Onsager's bound for 6 line charges in a round harmonic trap

6 classical line charges (or point vortices) move in a plane, each of charge q = 1. A pair at distance r has the energy −qq′ ln r, and the trap gives each particle ρ²/2, where ρ is its distance from the centre. Enclose the lowest energy E₀.

Bounds are rounded outwards (lower ones down, upper ones up). Gaps come from the printed bounds.

Onsager's idea is to smear each charge over a disc of radius a. By Newton's theorem that can only lower the repulsions, and it adds the self-energy q²(1/8 − ½ ln a). The result is a charged fluid, whose energy is convex in its density, so it can't lie below the fluid's equilibrium.

The fluid. A layer that encloses the charge y balances at ρ² = y, and adds (y/2)(1 − ln y) per unit charge, whose integral is y²(3/8 − ¼ ln y). Here y runs from 0 to 6, so ρ runs from 0 to 2.4495 and the energy is −2.626.

Smearing also raises a particle's trap energy by (1/4)qa². The two costs are least at a² = q, when the disc has the fluid's density, and then total q²(3/8 − ½ ln a). So a = 1, and with the unrounded a each particle costs 0.375. Subtracting 2.250 gives E₀ ≥ −4.876.

The best of 300 numerical descents gives −4.876 ≤ E₀ ≤ −4.763. Its particles lie at these ρ:
fluid | crystal | 2a | median distance to the nearest particle
0.00–2.45 | 1 at 0.00, 5 at 1.73 | 2.00 | 1.73

Overlapping discs account for 4.4% of the gap (uncertified, from unrounded values): 5 pairs within 2.00, the closest at 1.73. The rest is the smeared crystal's energy above the fluid's. Relative to Σq² = 6, the gap is 1.9%. Other shapes, each at its best size, do no better:
smearing | lower bound | gap
hollow rings | −5.166 | 6.7%
Gaussian clouds | −4.992 | 3.8%